Bounds from concavity in the ionic t–V model on a chain with hexagons and five sites per cell at n = 1/2

Spinless fermions move on an infinite one-dimensional lattice with sites A, B, C, D and E in each cell. Each cell's bonds, with the far end's cell offset in brackets, are of three types:
  α: A–B, B–C
  β: C–E, E–A(1)
  γ: D–E, E–D(1)
Coordination numbers are 2 for A, B, C and D, and 4 for E.

  H = Σ_bonds [−t T_ij + V q_i q_j] + Σ_sites ε q_i,

with T_ij = c†_i c_j + h.c. and q_i = n_i − ½. Here t = 1 and V = 2; ε = 1 on A, C and D; ε = −1 on B and E. There are n = 1/2 fermions per site, or 5/2 per cell, and e is the ground-state energy per site. What do energy bounds at other values of V prove about w = ⟨∂H/∂V⟩ per site, in any ground state at V = 2?

Bounds on e and w are rounded outwards (lower ones down, upper ones up). Gaps come from the printed numbers.

Here w = 0.4⟨q_i q_j on α bonds⟩ + 0.4⟨q_i q_j on β bonds⟩ + 0.4⟨q_i q_j on γ bonds⟩, averaged over equivalent terms. The ground state at V = 2 is a trial state at any other V, so e(V) ≤ e(2) + (V − 2)w. A lower bound at a larger V therefore limits w from below, and one at a smaller V from above.

Lower bounds come from Anderson's argument. In a symmetry-averaged state equivalent terms have equal means, so one cell of H − μ Σ q_i has the same mean as any cluster operator h with the same total coefficient for each type of term. That mean is at least the lowest level of h over all particle numbers. The equivalent sites are A ~ C. The coefficients are optimized on the sites E0 A1 B1 C1 D1 E1, and then on C0 D0 E0 A1 B1 C1 D1 E1 A2 B2 C2 D2 E2, in 4 s a point. Sites are named by position, so B1 is site B of cell 1. Upper bounds are from matrix-product states of bond dimension up to 56. The gap between the two is given relative to the energy that the upper bound gains over uncorrelated sites, filled at random so as to minimize just the on-site terms.

At V = 2, with sites numbered from 1 as listed, the coefficients on six sites, at μ = 2.45, round to
  h = −2(T_23 + T_34)/2 − 2(T_12 + T_46)/2 − 2(T_15 + T_56)/2 + 4(q_2 q_3 + q_3 q_4)/2 + 4(q_1 q_2 + q_4 q_6)/2 + 4(q_1 q_5 + q_5 q_6)/2 − 2.9(q_2 + q_4)/2 − 3.45 q_3 − 1.45 q_5 − 3.45(q_1 + q_6)/2.
With 0, 1, 2, … fermions the lowest levels are about 8.62, 2.32, −2.61, −6.141, −6.136, −4.90, −2.63. The proved minimum gives e ≥ −6.1407/5 ≥ −1.2282. A separate certificate, not shown, has less rounded coefficients, and its own minimum over all particle numbers gives −1.2280.

At V = 4, the coefficients on six sites, at μ = 3.54, round to
  h = −2(T_23 + T_34)/2 − 2(T_12 + T_46)/2 − 2(T_15 + T_56)/2 + 8(q_2 q_3 + q_3 q_4)/2 + 8(q_1 q_2 + q_4 q_6)/2 + 8(q_1 q_5 + q_5 q_6)/2 − 5.08(q_2 + q_4)/2 − 4.54 q_3 − 2.54 q_5 − 4.54(q_1 + q_6)/2.
The levels are about 14.35, 4.98, −2.72, −8.098, −8.095, −5.78, −2.35. The proved minimum gives e ≥ −8.0978/5 ≥ −1.6196. A separate certificate with less rounded coefficients gives −1.6195.

The table's other lower bounds, including all those on 13 sites, come from separate certificates that are not shown. Unless stated otherwise, what follows uses the better lower bound in each row.
V | lower bound, 6 sites | lower bound, 13 sites | upper bound | uncorrelated sites | gap
0 | −0.8946 | −0.7808 | – | – | –
0.5 | −0.9710 | −0.8466 | – | – | –
1 | −1.0524 | −0.9199 | −0.9127 | −0.6000 | 2.3%
1.5 | −1.1382 | −1.0000 | – | – | –
2 | −1.2280 | −1.0859 | −1.0678 | −0.8000 | 6.8%
3 | −1.4179 | −1.2722 | – | – | –
4 | −1.6195 | −1.4769 | −1.3978 | −1.2000 | 40%
6 | −2.0564 | −1.9485 | – | – | –
8 | −2.5835 | −2.5055 | – | – | –

The chords from V = 2 are:
  to 0: w ≤ (−1.0678 + 0.7808)/2 ≤ −0.143
  to 0.5: w ≤ (−1.0678 + 0.8466)/1.5 ≤ −0.147
  to 1: w ≤ (−1.0678 + 0.9199) ≤ −0.147
  to 1.5: w ≤ (−1.0678 + 1.0000)/0.5 ≤ −0.135
  to 3: w ≥ (−1.2722 + 1.0678) ≥ −0.205
  to 4: w ≥ (−1.4769 + 1.0678)/2 ≥ −0.205
  to 6: w ≥ (−1.9485 + 1.0678)/4 ≥ −0.221
  to 8: w ≥ (−2.5055 + 1.0678)/6 ≥ −0.240
So −0.205 ≤ w ≤ −0.147, from V = 3 and 1. The trial state has −0.167 (uncertified). With six sites the range is −0.248 to −0.086. The short chord to 1.5 is not the best, and over so small a step the gap 0.0181 amounts to 0.036 in w.

At V = 1 the best chords go to 2 and 0.5: w ≥ (−1.0859 + 0.9127) ≥ −0.174 and w ≤ (−0.9127 + 0.8466)/0.5 ≤ −0.132, against −0.146 in the trial state.
At V = 4 the best chords go to 6 and 1: w ≥ (−1.9485 + 1.3978)/2 ≥ −0.276 and w ≤ (−1.3978 + 0.9199)/3 ≤ −0.159, against −0.183 in the trial state.
These two ranges overlap, so they do not prove that w changes at all. Concavity also fills in the table: e(2.5) is at least the average of −1.0859 and −1.2722, so at least −1.1791, and at most −1.0678 + 0.5 × (−0.147) ≤ −1.1413.